Weighted Anderson clusters for the spin-(2, ½, ½) Heisenberg strip of corner-sharing triangles with pendant spins

Each cell n ∈ ℤ has spins aₙ, bₙ and cₙ of lengths 2, ½ and ½ (ħ = 1), and

H = Σₙ [aₙ·bₙ + bₙ·aₙ₊₁ + aₙ·aₙ₊₁ + bₙ·cₙ].

Bound the ground-state energy per cell, e, by sharing each coupling among its copies in a finite cluster, equally and then optimally.

Gaps come from the printed, rounded bounds.

If the translates of K add up to H, then e is at least K's lowest level. All bounds are verified and rounded outwards. On the consecutive sites a₁, b₁, c₁, a₂ (written a₁…a₂), equal shares give

K = a₁·b₁ + b₁·a₂ + a₁·a₂ + b₁·c₁.

For total spin 0, with a₁ + b₁ of length 3/2 or 5/2, the matrix is [[−123/20, √6/5], [√6/5, −127/20]]. The lowest sectors of K begin at −6.75 for total spin 0 (2 multiplets), −6.25 for 1 (4), −4.75 for 2 (4) and −2.25 for 3 (4). So e ≥ −6.75.

On a₁…a₃, equal shares give

K = (1/2) (a₁·b₁ + a₂·b₂ + b₁·a₂ + b₂·a₃ + a₁·a₂ + a₂·a₃ + b₁·c₁ + b₂·c₂).

The lowest sectors of K begin at −5.338 for total spin 0 (16 multiplets), −5.703 for 1 (45), −5.9491 for 2 (62) and −5.414 for 3 (61). So e ≥ −5.950.

The lowest multiplet has ⟨a₁·b₁⟩ = −0.62 and ⟨a₂·b₂⟩ = 0.20; ⟨b₁·a₂⟩ = 0.20 and ⟨b₂·a₃⟩ = −0.62. To first order, moving part of a positive coupling to a copy with a higher mean raises the level. Optimizing and rounding gives

K = 0.45 a₁·b₁ + 0.55 a₂·b₂ + 0.55 b₁·a₂ + 0.45 b₂·a₃ + 0.5 a₁·a₂ + 0.5 a₂·a₃ + 0.5 b₁·c₁ + 0.5 b₂·c₂.

The lowest sectors of K begin at −5.138 for total spin 0, −5.590 for 1, −5.9204 for 2 and −5.522 for 3. So e ≥ −5.921. This cluster's −5.918 in the table below uses the shares before rounding.

Matrix-product states of bond dimension χ give e ≤ −5.023 (χ = 2), −5.493 (χ = 4), −5.620 (χ = 8), −5.656 (χ = 16), −5.663 (χ = 32) and −5.665 (χ = 48). For 9 of the 16 clusters tried, picked by their results, the table has the lower bound with equal shares, that level's total spin, and the bound with optimized shares. A gap is the distance to −5.665 as a fraction of |e| ≈ 5.665.

cluster | spins | states | equal shares | total spin | gap | optimized | gap | time
a₁…a₂ | 4 | 100 | −6.75 | 0 | 19% | −6.75 | 19% | 0.01 s
c₁…a₃ | 5 | 200 | −6.75 | ½ | 19% | −6.75 | 19% | 0.02 s
a₁…c₂ | 6 | 400 | −7.351 | 0 | 30% | −6.75 | 19% | 0.04 s
a₁…a₃ | 7 | 2000 | −5.950 | 2 | 5.0% | −5.918 | 4.5% | 0.04 s
b₁…c₃ | 8 | 1600 | −7.411 | 0 | 31% | −6.75001 | 19% | 0.05 s
a₁…b₃ | 8 | 4000 | −6.446 | 3/2 | 14% | −5.918 | 4.5% | 0.2 s
c₁…a₄ | 8 | 4000 | −5.950 | degenerate | 5.0% | −5.918 | 4.5% | 0.2 s
a₁…c₃ | 9 | 8000 | −6.343 | 2 | 12% | −5.918 | 4.5% | 0.6 s
c₁…c₄ | 10 | 16000 | −6.343 | degenerate | 12% | −5.918 | 4.5% | 3 s

So −5.918 ≤ e ≤ −5.665. The lower bound comes from the row a₁…a₃, by a separate certificate that is not printed. The cluster b₁…c₃, which cuts a₁·b₁, a₁·a₂ on the left and b₃·a₄, a₃·a₄ on the right, leaves an optimized gap of 1.08501, which is 4.3 times the 0.253 of c₁…a₄, which cuts b₁·a₂, a₁·a₂, b₁·c₁ on the left and a₄·b₄, a₄·a₅ on the right. On a₁…a₃ optimizing gains 0.032. With the rest kept equal, reweighting aₙ·bₙ alone recovers 95% of the unrounded gain; bₙ·aₙ₊₁ alone, 95%; aₙ·aₙ₊₁ alone, under 0.1%; bₙ·cₙ alone, under 0.1% (separate gains need not add up).

The best trial state, averaged over n, has ⟨aₙ·bₙ⟩ = −0.166, ⟨bₙ·aₙ₊₁⟩ = −0.166, ⟨aₙ·aₙ₊₁⟩ = −4.629 and ⟨bₙ·cₙ⟩ = −0.705 (uncertified).

With coupling J on bₙ·cₙ, the cluster a₁…a₃ has these rounded best shares. The upper bounds use χ ≤ 16.

J | equal-share bound | shares of aₙ·bₙ | bₙ·aₙ₊₁ | aₙ·aₙ₊₁ | bₙ·cₙ | e ≥ | e ≤
0.25 | −5.553 | 0.5, 0.5 | 0.6, 0.4 | 0.5, 0.5 | 0.125, 0.125 | −5.416 | −5.137
0.5 | −5.656 | 0.45, 0.55 | 0.55, 0.45 | 0.5, 0.5 | 0.25, 0.25 | −5.577 | −5.307
1.5 | −6.285 | 0.46, 0.54 | 0.54, 0.46 | 0.5, 0.5 | 0.74, 0.76 | −6.270 | −6.012
2 | −6.635 | 0.48, 0.52 | 0.52, 0.48 | 0.5, 0.5 | 1, 1 | −6.627 | −6.373